The Neumann gap of a polyomino of 23 squares

· · · · · · A · · ·
· · · B · C D · · ·
· · E F · · G H I J
K · · L M N O P · Q
R S T U · V W · · ·

With ∂ψ/∂n = 0 on the boundary of these 23 unit squares, the continuum −∇² has λ₁ = 0. Bound λ₂. Refine the bounds with high-order elements.

Bounds are rounded outwards (lower ones down, upper ones up). Widths come from the printed bounds.

Let m be the mean of ψ on a square. Over adjacent pairs, Σ(m − m′)² ≤ ∫|∇ψ|², and the variance within the squares is at most ∫|∇ψ|²/π². Adding the variances between and within them gives 1/λ₂ ≤ 1/a + 1/π², where a is the gap of the squares' graph Laplacian.

Dropping HP and VW leaves a tree. Join every pair of squares by its path. By Cauchy–Schwarz, 23/a is at most the largest total length of the paths through one link.

link | smaller side | sizes | each side's summed distances to it | total length
MN | BEFKLMRSTU | 10, 13 | 29, 37 | 10×13 + 13×29 + 10×37 = 877
NO | ACDGHIJOPQW | 11, 12 | 25, 40 | 11×12 + 12×25 + 11×40 = 872
LM | BEFKLRSTU | 9, 14 | 20, 50 | 9×14 + 14×20 + 9×50 = 856
GO | ACDGHIJQ | 8, 15 | 15, 54 | 8×15 + 15×15 + 8×54 = 777
LU | KRSTU | 5, 18 | 10, 69 | 5×18 + 18×10 + 5×69 = 615
TU | KRST | 4, 19 | 6, 87 | 4×19 + 19×6 + 4×87 = 538
GH | HIJQ | 4, 19 | 6, 74 | 4×19 + 19×6 + 4×74 = 486
ST | KRS | 3, 20 | 3, 106 | 3×20 + 20×3 + 3×106 = 438
HI | IJQ | 3, 20 | 3, 93 | 3×20 + 20×3 + 3×93 = 399
DG | ACD | 3, 20 | 2, 79 | 3×20 + 20×2 + 3×79 = 337
FL | BEF | 3, 20 | 2, 79 | 3×20 + 20×2 + 3×79 = 337
RS | KR | 2, 21 | 1, 126 | 2×21 + 21×1 + 2×126 = 315
IJ | JQ | 2, 21 | 1, 113 | 2×21 + 21×1 + 2×113 = 289
KR | K | 1, 22 | 0, 147 | 22 + 147 = 169
JQ | Q | 1, 22 | 0, 134 | 22 + 134 = 156
AD | A | 1, 22 | 0, 100 | 22 + 100 = 122
BF | B | 1, 22 | 0, 100 | 22 + 100 = 122
CD | C | 1, 22 | 0, 100 | 22 + 100 = 122
EF | E | 1, 22 | 0, 100 | 22 + 100 = 122
OP | P | 1, 22 | 0, 76 | 22 + 76 = 98
OW | W | 1, 22 | 0, 76 | 22 + 76 = 98
NV | V | 1, 22 | 0, 75 | 22 + 75 = 97

So a ≥ 23/877 and λ₂ ≥ 0.0261. The full Laplacian has the diagonal (1, 1, 1, 3, 1, 3, 3, 3, 2, 2, 1, 3, 2, 3, 4, 2, 1, 2, 2, 2, 2, 2, 2). With 0.045 taken off it, the pivots are 0.955, 0.955, 0.955, 0.861, 0.955, 0.861, 1.79, 2.40, 1.54, 1.30, 0.955, 1.79, 1.40, 2.24, 2.77, 0.732, 0.089, 0.908, 0.854, 0.783, −0.211, 1.62, 0.0047. Only U's is negative, so a > 0.045 and λ₂ ≥ 0.0447. From above, try a bilinear ψ with these corner values:

  ·   ·   ·   ·   ·   · −13 −13   ·   ·   ·
  ·   ·   ·  11  11 −13 −13 −13   ·   ·   ·
  ·   ·  10  10  10 −13 −12 −11 −13 −15 −15
 23  23  10  10   8   1  −7 −10 −12 −15 −16
 23  22  18  13   9  −1  −5  −8 −10 −16 −16
 22  21  18  14  12  −4  −5  −6   ·   ·   ·

Summed from A to W, ∫|∇ψ|² = (0 + 6 + 4 + 16 + 0 + 16 + 76 + 30 + 40 + 4 + 4 + 82 + 444 + 232 + 78 + 48 + 4 + 12 + 76 + 124 + 82 + 60 + 34)/6 = 736/3, ∫ψ² = (6084 + 3972 + 5854 + 5410 + 3600 + 3256 + 3634 + 4776 + 6826 + 8374 + 18634 + 3640 + 870 + 436 + 2064 + 3624 + 8932 + 17430 + 14080 + 8992 + 5224 + 534 + 1312)/36 = 68779/18 and ∫ψ = 2. Without its mean, ψ gives λ₂ ≤ 0.0643. On triangles of diameter h, Crouzeix–Raviart elements with Liu's correction, and conforming linear ones, give these lower and upper bounds:

h | edges | lower | upper | width/upper | time
1 | 160 | 0.0503 | 0.0648 | 22% | 9 ms
1/2 | 596 | 0.0540 | 0.0599 | 9.8% | 20 ms
1/4 | 2296 | 0.0556 | 0.0580 | 4.1% | 50 ms
1/8 | 9008 | 0.05629 | 0.05722 | 1.6% | 0.4 s (also bounding λ₃ to λ₆)

The finest mesh also proves λ₃ ≥ ρ = 0.167. For a normalized trial state u of energy Λ < ρ and a field σ with div σ = −Λu and σ·n = 0 on the walls, let η² = ∫|σ − ∇u|². Lehmann–Goerisch gives 1/λ₂ ≤ 1/Λ + ρη²/(Λ²(ρ − Λ)).

degree | triangles | η² | lower | upper Λ | width/upper | time
2 | 92 | 0.0019 | 0.0553 | 0.0581 | 4.8% | 30 ms
3 | 428, graded | 2.34×10⁻⁵ | 0.056730 | 0.056766 | 0.063% | 70 ms
4 | 764, graded | 6.7×10⁻⁷ | 0.0567484 | 0.0567495 | 0.0019% | 0.2 s